The shared deuteron in the enol of 2-bromomalonaldehyde

In the enol of 2-bromomalonaldehyde (SMILES O=C/C(Br)=C\O), let x be the part of the nuclei's displacement that changes sign when the deuteron moves from one O to the other, and y the accompanying part that does not, in mass-weighted units of 0.554 and 0.676 √u Å. In cm⁻¹, on the whole plane,

H = −55 ∂²/∂x² − 36.9 ∂²/∂y² + V(x) + 3890(y − x²)², V = −2742x² + 1698x⁴.

The surface was fitted to MP2/def2-TZVP energies near the valley, for |x| ≤ 1 (rms error 80 cm⁻¹); the rounded numbers define H. With other modes frozen and an approximate barrier, its splittings can be far from the molecule's. Bound the lowest levels that are even and odd in x, E₀ and E₁, and δ = E₁ − E₀. All claims are about this model, not about experiment.

Bounds, including intermediate ones, derived ones and any figure marked "at least", are rounded outwards (lower ones down, upper ones up). Percentages and values of δ come from the printed numbers.

The valley y = x² has minima of −1107.0 at x = ±0.899. At each x, the motion in y is an oscillator with ground energy √(36.9·3890) ≥ 378.868. Replacing it by that number lowers H (Brattsev and Epstein's form of the Born–Oppenheimer bound). The remaining −55 d²/dx² + V has certified levels above −611.637 and −586.262, so E₀ and E₁ are at least −232.769 and −207.394.

The same oscillator state, f(x)exp(−a(y − x²)²/2) with a = √(3890/36.9), gives Born and Huang's upper bounds. Its dependence on x adds 2·55·ax² ≤ 1129.5x² to V, and the levels are at most 279.654 and 449.304. Holding the Gaussian at y = 0.55 instead turns V into 1176.725 − 7021x² + 5588x⁴, and gives 171.905 and 184.870.

For a convergent lower bound, set aside 0.2 of the spring as a fixed oscillator:

3890(y − x²)² = 778(y − 0.55)² + 3112S² − (778/0.8)(x² − 0.55)², S = y − 0.55 − (x² − 0.55)/0.8.

V plus the negative term is about −19911.7 + 5872.95x² + 725.5(x² − 5.2)². So H is two oscillators, with quanta 1136.7 and 338.87, plus squares. Bazley and Fox's S² ≥ SPS, with P the projector on products of N states in x, of one parity, and L in y, and the like for the other square, leaves a finite matrix. The upper ends are Ritz values in (N + 1) × (L + 1) states. Past 8 × 6, each row is the tightest on E₀ of three sizes tried.

N × L | E₀ | E₁ | δ | time
3 × 2 | [−12055, 80] | [−10781, 102] | [−10861, 12157] | 20 ms
4 × 3 | [−9480, 38] | [−8151, 72] | [−8189, 9552] | 30 ms
6 × 4 | [−4240, 28] | [−3117, 64] | [−3145, 4304] | 30 ms
8 × 6 | [24.9, 26.2] | [60.1, 61.3] | [33.9, 36.4] | 40 ms
11 × 8 | [25.966, 26.042] | [61.040, 61.117] | [34.99, 35.16] | 70 ms
11 × 14 | [26.0232, 26.0246] | [61.10090, 61.10176] | [35.0763, 35.0786] | 100 ms

This passes the adiabatic lower bound at 8 × 6. Relative to the zero-point energy 1130, that bound is off by 23%, Born and Huang's by 22% and the fixed Gaussian's by 13%. For this model of the enol of 2-bromomalonaldehyde with a deuteron, the best bounds above give 35.0763 ≤ δ ≤ 35.0786. Differences of one-sided bounds are not bounds: the valley alone gives δ ≈ 25.375 (too low), Born and Huang's state gives δ ≈ 169.65 (too high) and the fixed Gaussian gives δ ≈ 12.965 (too low). E₀ lies below the saddle's energy plus the zero-point energy in y, by at least 350.

Gaps and ratios use the printed bounds unless stated. Intermediate decimals and uncertified values are each rounded from full precision.